Checking a proposed bound for the Majorana–Hubbard model on a graph of six sites and six bonds

The γᵢ are Hermitian, with γᵢγⱼ + γⱼγᵢ = 2δᵢⱼ, and act on 8 states, of both fermion parities. A string is a Hermitian product such as iγ₁γ₂, and squares to 1. A bound on the lowest eigenvalue E₀ is claimed by adding the numbered lines. Is the proof sound, and is the claim true?
  (a) H = 2iγ₁γ₂ + 2iγ₂γ₃ + 2iγ₂γ₄ + 2iγ₄γ₅ + 2iγ₄γ₆ + 2iγ₅γ₆ + γ₁γ₂γ₄γ₅ + γ₁γ₂γ₄γ₆ + γ₂γ₃γ₄γ₆
    (1) 2iγ₂γ₃ + 2iγ₄γ₆ + γ₂γ₃γ₄γ₆ ≥ −3, as the strings commute, and their product keeps the three terms from all being negative
    (2) 2iγ₁γ₂ + 2iγ₂γ₄ ≥ −2√2, as these anticommute
    (3) 2iγ₄γ₅ + γ₁γ₂γ₄γ₆ + 2iγ₅γ₆ ≥ −3, as these anticommute
    (4) γ₁γ₂γ₄γ₅ ≥ −1
    Claim: E₀ ≥ −7 − 2√2
  (b) H = 2iγ₁γ₂ + 2iγ₂γ₃ + 2iγ₂γ₄ + 2iγ₄γ₅ + 2iγ₄γ₆ + 2iγ₅γ₆ + 3γ₁γ₂γ₄γ₅ + 3γ₂γ₃γ₄γ₅ + 3γ₂γ₃γ₄γ₆ + 3γ₂γ₄γ₅γ₆
    (1) 2iγ₁γ₂ + 3γ₂γ₃γ₄γ₅ + 3γ₂γ₃γ₄γ₆ + 3γ₂γ₄γ₅γ₆ ≥ −√31, as these anticommute
    (2) 2iγ₂γ₃ + 2iγ₂γ₄ + 2iγ₄γ₅ ≥ −2√3, as these anticommute
    (3) 3γ₁γ₂γ₄γ₅ + 2iγ₄γ₆ + 2iγ₅γ₆ ≥ −√17, as these anticommute
    Claim: E₀ ≥ −2√3 − √17 − √31

Proved bounds are rounded outwards (lower ones down, upper ones up). Percentages come from the rounded numbers as printed.

(a) Line by line:
(1) (iγ₂γ₃)(iγ₄γ₆) = −γ₂γ₃γ₄γ₆, so when the first two terms are negative the third is negative too. The least value is −5, not −3.
(2) (2iγ₁γ₂ + 2iγ₂γ₄)² = 8, so the minimum is −2√2.
(3) (2iγ₄γ₅ + γ₁γ₂γ₄γ₆ + 2iγ₅γ₆)² = 9, so the minimum is −3.
(4) (γ₁γ₂γ₄γ₅)² = 1, so the minimum is −1.
The left sides add up to H. With line (1) corrected, the argument proves only E₀ ≥ −5 − 2√2 − 3 − 1 = −9 − 2√2 ≥ −11.8285, against the claimed −7 − 2√2 ≈ −9.8284.

For an upper bound, start from the state with iγ₂γ₄ = iγ₁γ₅ = −1, iγ₃γ₆ = 1. With c = cos θ and s = sin θ, U = exp(iθG/2) has U†PU = cP + i·sPG if P anticommutes with G. Apply U in turn for
  G = iγ₂γ₆, c₁ = 3/5, s₁ = −4/5
  G = iγ₂γ₅, c₂ = 21/29, s₂ = −20/29
  G = γ₂γ₃γ₄γ₅, c₃ = 24/25, s₃ = 7/25
Only products of the fixed strings have nonzero means in the starting state, so ⟨iγ₁γ₂⟩ = s₂c₃ = −96/145, ⟨iγ₂γ₃⟩ = s₁c₂ = −84/145, ⟨iγ₂γ₄⟩ = −c₁c₂ = −63/145, ⟨iγ₄γ₅⟩ = c₁s₂ = −12/29, ⟨iγ₄γ₆⟩ = s₁c₃ = −96/125, ⟨iγ₅γ₆⟩ = −c₂s₃ = −147/725, ⟨γ₁γ₂γ₄γ₅⟩ = −c₁c₃ = −72/125, ⟨γ₁γ₂γ₄γ₆⟩ = −s₁s₂ = −16/29, ⟨γ₂γ₃γ₄γ₆⟩ = −c₂c₃ = −504/725. This gives ⟨H⟩ = 2·(−96/145) + 2·(−84/145) + 2·(−63/145) + 2·(−12/29) + 2·(−96/125) + 2·(−147/725) − 72/125 − 16/29 − 504/725 ≤ −7.9437. That does not contradict the claim.

On any set of mutually anticommuting strings P, Σ⟨P⟩² ≤ 1, because the operator Σ⟨P⟩P has the mean Σ⟨P⟩² and squares to that same number. These inequalities can be added with weights. The weighted sets
  6 × {iγ₁γ₂, iγ₂γ₃, iγ₂γ₄}
  2 × {iγ₂γ₄, iγ₄γ₅, iγ₄γ₆}
  1 × {iγ₄γ₅, iγ₄γ₆, iγ₅γ₆}
  4 × {iγ₄γ₅, iγ₅γ₆, γ₁γ₂γ₄γ₆, γ₂γ₃γ₄γ₆}
  3 × {iγ₄γ₆, iγ₅γ₆, γ₁γ₂γ₄γ₅}
add up to 6⟨iγ₁γ₂⟩² + 6⟨iγ₂γ₃⟩² + 8⟨iγ₂γ₄⟩² + 7⟨iγ₄γ₅⟩² + 6⟨iγ₄γ₆⟩² + 8⟨iγ₅γ₆⟩² + 3⟨γ₁γ₂γ₄γ₅⟩² + 4⟨γ₁γ₂γ₄γ₆⟩² + 4⟨γ₂γ₃γ₄γ₆⟩² ≤ 16. By Cauchy–Schwarz, with each squared coupling divided by its coefficient in that sum,
  ⟨H⟩² ≤ 16·(4/6 + 4/6 + 4/8 + 4/7 + 4/6 + 4/8 + 1/3 + 1/4 + 1/4) = 1480/21,
so E₀ ≥ −8.3951. The claim is true, though its proof was not sound.

Hence −8.3951 ≤ E₀ ≤ −7.9437, a gap of 5.7% of the trial energy's depth below the spectrum's mean (at 0). Numerically (uncertified) E₀ ≈ −8.2191, so the upper bound has 61% of the slack.

(b) Line by line:
(1) (2iγ₁γ₂ + 3γ₂γ₃γ₄γ₅ + 3γ₂γ₃γ₄γ₆ + 3γ₂γ₄γ₅γ₆)² = 31, so the minimum is −√31.
(2) iγ₂γ₃ and iγ₄γ₅ commute, and leave the cross term 2(2iγ₂γ₃)(2iγ₄γ₅) = −8γ₂γ₃γ₄γ₅. The square is 12 − 8γ₂γ₃γ₄γ₅, so the minimum is −2√5, not −2√3.
(3) (3γ₁γ₂γ₄γ₅ + 2iγ₄γ₆ + 2iγ₅γ₆)² = 17, so the minimum is −√17.
The left sides add up to H. With line (2) corrected, the argument proves only E₀ ≥ −√31 − 2√5 − √17 = −2√5 − √17 − √31 ≥ −14.1631, against the claimed −2√3 − √17 − √31 ≈ −13.1550.

For an upper bound, start from the state with iγ₂γ₄ = iγ₁γ₅ = −1, iγ₃γ₆ = 1. Apply U in turn for
  G = iγ₃γ₅, c₁ = 4/5, s₁ = −3/5
  G = iγ₂γ₆, c₂ = 4/5, s₂ = −3/5
  G = iγ₁γ₄, c₃ = 4/5, s₃ = 3/5
Then ⟨iγ₁γ₂⟩ = −c₂s₃ = −12/25, ⟨iγ₂γ₃⟩ = c₁s₂ = −12/25, ⟨iγ₂γ₄⟩ = −c₂c₃ = −16/25, ⟨iγ₄γ₅⟩ = −c₁s₃ = −12/25, ⟨iγ₄γ₆⟩ = s₂c₃ = −12/25, ⟨iγ₅γ₆⟩ = s₁c₂ = −12/25, ⟨γ₁γ₂γ₄γ₅⟩ = −c₁c₂ = −16/25, ⟨γ₂γ₃γ₄γ₅⟩ = s₂s₃ = −9/25, ⟨γ₂γ₃γ₄γ₆⟩ = −c₁c₃ = −16/25, ⟨γ₂γ₄γ₅γ₆⟩ = s₁c₃ = −12/25. This gives ⟨H⟩ = 2·(−12/25) + 2·(−12/25) + 2·(−16/25) + 2·(−12/25) + 2·(−12/25) + 2·(−12/25) + 3·(−16/25) + 3·(−9/25) + 3·(−16/25) + 3·(−12/25) = −12.44. That does not contradict the claim.

The weighted sets
  1 × {iγ₁γ₂, iγ₂γ₃, iγ₂γ₄}
  2 × {iγ₂γ₄, iγ₄γ₅, iγ₄γ₆}
  1 × {iγ₄γ₅, iγ₅γ₆, γ₂γ₃γ₄γ₆}
  3 × {iγ₄γ₆, iγ₅γ₆, γ₁γ₂γ₄γ₅, γ₂γ₃γ₄γ₅}
  4 × {iγ₁γ₂, γ₂γ₃γ₄γ₅, γ₂γ₃γ₄γ₆, γ₂γ₄γ₅γ₆}
  2 × {iγ₂γ₃, γ₁γ₂γ₄γ₅, γ₂γ₄γ₅γ₆}
add up to 5⟨iγ₁γ₂⟩² + 3⟨iγ₂γ₃⟩² + 3⟨iγ₂γ₄⟩² + 3⟨iγ₄γ₅⟩² + 5⟨iγ₄γ₆⟩² + 4⟨iγ₅γ₆⟩² + 5⟨γ₁γ₂γ₄γ₅⟩² + 7⟨γ₂γ₃γ₄γ₅⟩² + 5⟨γ₂γ₃γ₄γ₆⟩² + 6⟨γ₂γ₄γ₅γ₆⟩² ≤ 13. By Cauchy–Schwarz,
  ⟨H⟩² ≤ 13·(4/5 + 4/3 + 4/3 + 4/3 + 4/5 + 4/4 + 9/5 + 9/7 + 9/5 + 9/6) = 11817/70,
so E₀ ≥ −12.9929. The claim is true, though its proof was not sound.

Hence −12.9929 ≤ E₀ ≤ −12.44, a gap of 4.4% of the trial energy's depth below the spectrum's mean (at 0). Numerically E₀ ≈ −12.7621, so the upper bound has 58% of the slack.